Temple and Lehmann bounds for a sum of two powers in the g wave

In the continuum in three dimensions, H = −∇² + V(r) (ħ = 1, mass ½), with V(r) = r^(3/2) + 4r. Bound the lowest level E with ℓ = 4, using N-term polynomials in r times r⁵ e^(−2.5r) or in r² times r⁵ e^(−0.6r²) as reduced radial functions. Errors are relative to the kinetic energy.

Bounds are rounded outwards (lower ones down, upper ones up), and Temple's parameter ρ is rounded down. Errors and the gap come from the printed numbers.

Temple's bound, E ≥ ⟨H⟩ − σ²/(ρ − ⟨H⟩) with σ² = ⟨H²⟩ − ⟨H⟩², follows from (H − E)(H − ρ) ≥ 0. It needs a ρ above ⟨H⟩ and no higher than the rest of this sector's spectrum. Interval arithmetic shows V + 20/r² ≥ 47.8879 + 0.715904/sinh²(0.2r) − 42.5004 sech²(0.2r). That Pöschl–Teller potential, a constant plus α²s(s − 1)/sinh²(αr) − α²b(b + 1) sech²(αr) with α = 0.2, s = 4.76 and b = 32.1, adds −α²(b − s − 2n)² to that constant for n nodes. It therefore has its second level at 47.8879 − (0.2·25.34)² ≈ 22.203, so take ρ = 22.2. For reference, node counting gives 18.03851181 < E < 18.03851182, with a kinetic energy near 6.53. The tables give the N-term Ritz upper bound, that state's variance and Temple bound, and Lehmann's lower bound. Brackets give errors from the middle of the node count's interval.

For u = r⁵ e^(−2.5r), Hu/u = 25/r − 6.25 + 4r + r^(3/2). ⟨1/r⟩ = 1/2 = 0.5, ⟨r⟩ = 2.2 and ⟨r^(3/2)⟩ = 22309287√5 √π/26214400 ≈ 3.37292, so ⟨H⟩ ≈ 18.42292. The square is 625/r² − 312.5/r + 239.0625 + 50√r − 50r − 12.5r^(3/2) + 16r² + 8r^(5/2) + r³, so ⟨H²⟩ ≈ 173.611 − 156.250 + 239.063 + 73.324 − 110.000 − 42.161 + 84.480 + 67.458 + 13.728 ≈ 343.253 and σ² ≈ 3.849. Temple subtracts 3.849/3.777 ≈ 1.019.
With u normalized and ru added, the matrices of 1, H and H² are S ≈ [[1, 2.2], [2.2, 5.28]], H ≈ [[18.4229, 40.8023], [40.8023, 100.679]] and G ≈ [[343.253, 764.659], [764.659, 1951.25]]. From the unrounded entries, Ritz's equation is λ² − 41.8684λ + 431.767 ≈ 0. Lehmann's bound, the best Temple bound in the span, is the root below ρ of det(G − ρH − λ(H − ρS)), here λ² − 51.2886λ + 590.473 ≈ 0.
N | Ritz | its σ² | its Temple bound | Lehmann
1 | 18.43 (6.0%) | 3.85 | 17.40 (9.8%) | 17.40 (9.8%)
2 | 18.39 (5.4%) | 4.20 | 17.28 (12%) | 17.44 (9.2%)
3 | 18.124 (1.3%) | 1.02 | 17.87 (2.6%) | 17.956 (1.3%)
4 | 18.056 (0.27%) | 0.482 | 17.939 (1.5%) | 17.984 (0.83%)
6 | 18.0414 (0.044%) | 0.0646 | 18.025 (0.21%) | 18.0330 (0.084%)
8 | 18.03912 (0.0093%) | 0.0250 | 18.0331 (0.083%) | 18.0362 (0.035%)
At N = 8 (0.1 s), the Ritz state's innermost 1% of probability carries 56% of σ², and its outermost 1% carries 27%.

For u = r⁵ e^(−0.6r²), Hu/u = 13.2 + 4r + r^(3/2) − 1.44r². ⟨r⟩ = 128√30/(189√π) ≈ 2.09282954, ⟨r^(3/2)⟩ ≈ 3.08036733 and ⟨r²⟩ = 55/12 ≈ 4.58333333, so ⟨H⟩ ≈ 18.0516855. The square is 174.24 + 105.6r + 26.4r^(3/2) − 22.016r² + 8r^(5/2) − 10.52r³ − 2.88r^(7/2) + 2.0736r⁴, so ⟨H²⟩ ≈ 174.240000 + 221.002799 + 81.321697 − 100.906667 + 55.127105 − 110.082834 − 46.205510 + 51.480000 ≈ 325.97659 and σ² ≈ 0.11324. Temple subtracts 0.11324/4.1483 ≈ 0.02730.
Adding r²u gives S ≈ [[1, 4.58333], [4.58333, 24.8264]], H ≈ [[18.0517, 82.6502], [82.6502, 463.698]] and G ≈ [[325.977, 1490.7], [1490.7, 8722.91]]. From the unrounded entries, Ritz's equation is λ² − 40.38000λ + 403.0618 ≈ 0. Lehmann's is λ² − 43.80524λ + 464.6925 ≈ 0.
N | Ritz | its σ² | its Temple bound | Lehmann
1 | 18.052 (0.21%) | 0.113 | 18.024 (0.22%) | 18.024 (0.22%)
2 | 18.052 (0.21%) | 0.113 | 18.024 (0.22%) | 18.025 (0.21%)
3 | 18.03900 (0.0075%) | 0.00809 | 18.0370 (0.023%) | 18.03759 (0.014%)
4 | 18.03875 (0.0036%) | 0.00449 | 18.03767 (0.013%) | 18.03770 (0.012%)
6 | 18.0385273 (0.00024%) | 0.000455 | 18.038417 (0.0015%) | 18.038420 (0.0014%)
8 | 18.0385139 (0.000032%) | 0.0000825 | 18.038494 (0.00027%) | 18.038494 (0.00027%)
At N = 8 (0.1 s), the Ritz state's innermost 1% of probability carries 47% of σ², and its outermost 1% carries 14%.

With ρ = 22.2, the tables give at best 18.038494 ≤ E ≤ 18.0385139, a gap of 0.00030%.